An exciton moving across a magnetic field

An electron and a hole with mass ratio m_h/m_e = 7 have pseudomomentum K = 1 across a field B = 1, which puts their guiding centres K/B = 1 apart. In units with reduced mass and Coulomb coupling 1, their relative motion has H = ½(p + A)² + (7/128)(x − 1)² + (7/128)y² − 1/r, with A = (−0.375y, 0.375x, 0). Enclose E, the lowest level with odd parity under z → −z, in the 3D continuum.

Bounds, including intermediate ones, are rounded outwards (lower ones down, upper ones up). Gaps and percentages come from the printed numbers.

Expanded, H = H₀ − 1/r with H₀ = ½p² + 0.125ρ² − (7/64)x + 0.375L_z + 7/128, where ρ² = x² + y². Its normal modes have Ω⁴ − 0.78125Ω² + 0.01196 = 0, or Ω = 0.125 and 0.875, and motion along z is free. So its spectrum in the sector starts at E₀ = 0.5.

By the diamagnetic inequality in the half-space z > 0, 0.27(p + A)² − 1/r ≥ −0.125/0.54. The rest of H is at least 0.2829, so E ≥ 0.0514. Giving 0.155p² to the attraction puts its level n = 2 at −0.125/0.31. Then H₀ − 0.155p² has Ω⁴ − 0.62625Ω² + 0.001016 = 0, or Ω = 0.04033 and 0.7903; and a classical minimum of −0.07479, so it's at least 0.3405. Together, E ≥ −0.0628. From above, the trial function r e^(−λr) with nℓ, m = 2p, 0 has ⟨H⟩ = 0.5λ² − 0.5λ + 7/128 + 0.375/λ², and λ = 1.1 gives E ≤ 0.4197.

To prove E ≥ ε, show that H − ε has no negative eigenvalue. For a share t of the kinetic energy, write H − ε = [t(p² + λ²)/2 − 1/r] + W. The bracket is diagonal in the Sturmians, which are Coulomb functions with the common exponent λ and ⟨1/r⟩ = 1. Its entries are tλn − 1, with n = radial nodes + ℓ + 1, so only the first few are negative. If W ≥ 0, then W ≥ WP(PWP)⁻¹PW for any projector P (Aronszajn), and with P on a few Sturmians that leaves a finite matrix. For one function φ, with w = ⟨s, Wφ⟩ on each Sturmian s, the determinant changes sign, so that one negative eigenvalue is lifted, if ⟨φ, Wφ⟩ + Σw²/(tλn − 1) < 0. Sturmians left out of a table have w = 0.

Take t = 0.28, λ = 1.3 and ε = 0.13. Then H₀ − 0.14p² has Ω⁴ − 0.64125Ω² + 0.0015504 = 0, or Ω = 0.049264 and 0.79926; and a classical minimum of −7/128, so it's at least 0.36957. That is at least ε + tλ²/2 = 0.3666, so W ≥ 0. For the single Sturmian φ with nℓ, m = 2p, 0, which L_z annihilates,
  Wφ = [1.872/r − 0.9203125 + 0.125ρ² − (7/64)x]φ.
The table has each operator's element between s and φ at λ = 1. By scaling, w is their sum with the weights −0.9203125/1.3 ≈ −0.70793, 0.125/1.3³ ≈ 0.056896 and −0.109375/1.3² ≈ −0.064719, plus 1.872 for s = φ.
s (nℓ, m) | overlap | ρ² | x | w | tλn − 1 | w²/(tλn − 1)
2p, 0 | 2 | 6 | 0 | 0.7975 | −0.272 | −2.338
3p, 0 | −1 | −9 | 0 | 0.1959 | 0.092 | 0.4171
3d, 1 | 0 | 0 | −3√2/2 | 0.1373 | 0.092 | 0.2049
3d, −1 | 0 | 0 | 3√2/2 | −0.1373 | 0.092 | 0.2049
4p, 0 | 0 | 9√10/5 | 0 | 0.3239 | 0.456 | 0.2301
4d, 1 | 0 | 0 | √3/2 | −0.05605 | 0.456 | 0.0069
4d, −1 | 0 | 0 | −√3/2 | 0.05605 | 0.456 | 0.0069
4f, 0 | 0 | −12√10/5 | 0 | −0.4318 | 0.456 | 0.4089
5p, 0 | 0 | −3√5/5 | 0 | −0.07633 | 0.82 | 0.0071
5f, 0 | 0 | 6√5/5 | 0 | 0.1527 | 0.82 | 0.02844
The last column and ⟨φ, Wφ⟩ = 0.7975 add up to −0.025 < 0. That lifts the bracket's only negative entry, so E ≥ 0.13.

Now P takes all Sturmians with n ≤ N. The upper bound is Rayleigh–Ritz's in the same shells, with its own λ, and both are checked in interval arithmetic.
N | functions | λ | t | lower | upper | gap/binding | seconds, given λ
2 | 1 | 1.3 | 0.28 | 0.13 | 0.42 | 1.2 | 0.02
3 | 4 | 1.6 | 0.2 | 0.165 | 0.37 | 0.85 | 0.02
4 | 10 | 1.6 | 0.18 | 0.195 | 0.302 | 0.44 | 0.02
6 | 35 | 1.6 | 0.16 | 0.235 | 0.273 | 0.16 | 0.02
8 | 84 | 1.6 | 0.15 | 0.2510 | 0.2627 | 0.048 | 0.04
11 | 220 | 2 | 0.103 | 0.2568 | 0.25919 | 0.0099 | 0.4
15 | 560 | 2 | 0.1 | 0.25822 | 0.25852 | 0.0012 | 1
The binding energy obeys 0.24148 ≤ E₀ − E ≤ 0.24178, and relative gaps use its lower end. The earlier lower bounds fall short of the best upper one by 86% (diamagnetic inequality), 133% (shared kinetic energy) and 53% (one-function projection).

Keeping only the lowest angular momenta, at N = 11 and the same λ, with t searched afresh:
max ℓ | its weight in ψ at N = 15 (uncertified) | lower | upper
1 | 0.7082 | 0.09 | 0.39
2 | 0.1097 | 0.162 | 0.348
3 | 0.1142 | 0.211 | 0.293
4 | 0.0319 | 0.227 | 0.281
5 | 0.0204 | 0.241 | 0.270

The best Ritz function's moments (uncertified), with the first trial's in brackets, are ⟨1/r⟩ ≈ 0.388 (0.550), ⟨x²⟩ ≈ 1.40 (1.24), ⟨y²⟩ ≈ 0.900 (1.24), ⟨z²⟩ ≈ 9.46 (3.72), ⟨x⟩ ≈ 0.679 (0) and ⟨L_z⟩ ≈ −0.175 (0).

Other levels, bounded the same way:
sector | level | lower | upper | level − E ≥ | ≤
even in z | 1 | −0.28534 | −0.28530 | −0.54386 | −0.54352

Varying m_h/m_e, which leaves E₀ the same:
m_h/m_e | binding at least | at most
1.25 | 0.23732 | 0.23795
2 | 0.23773 | 0.23843
5 | 0.23995 | 0.24075
7 | 0.24148 | 0.24178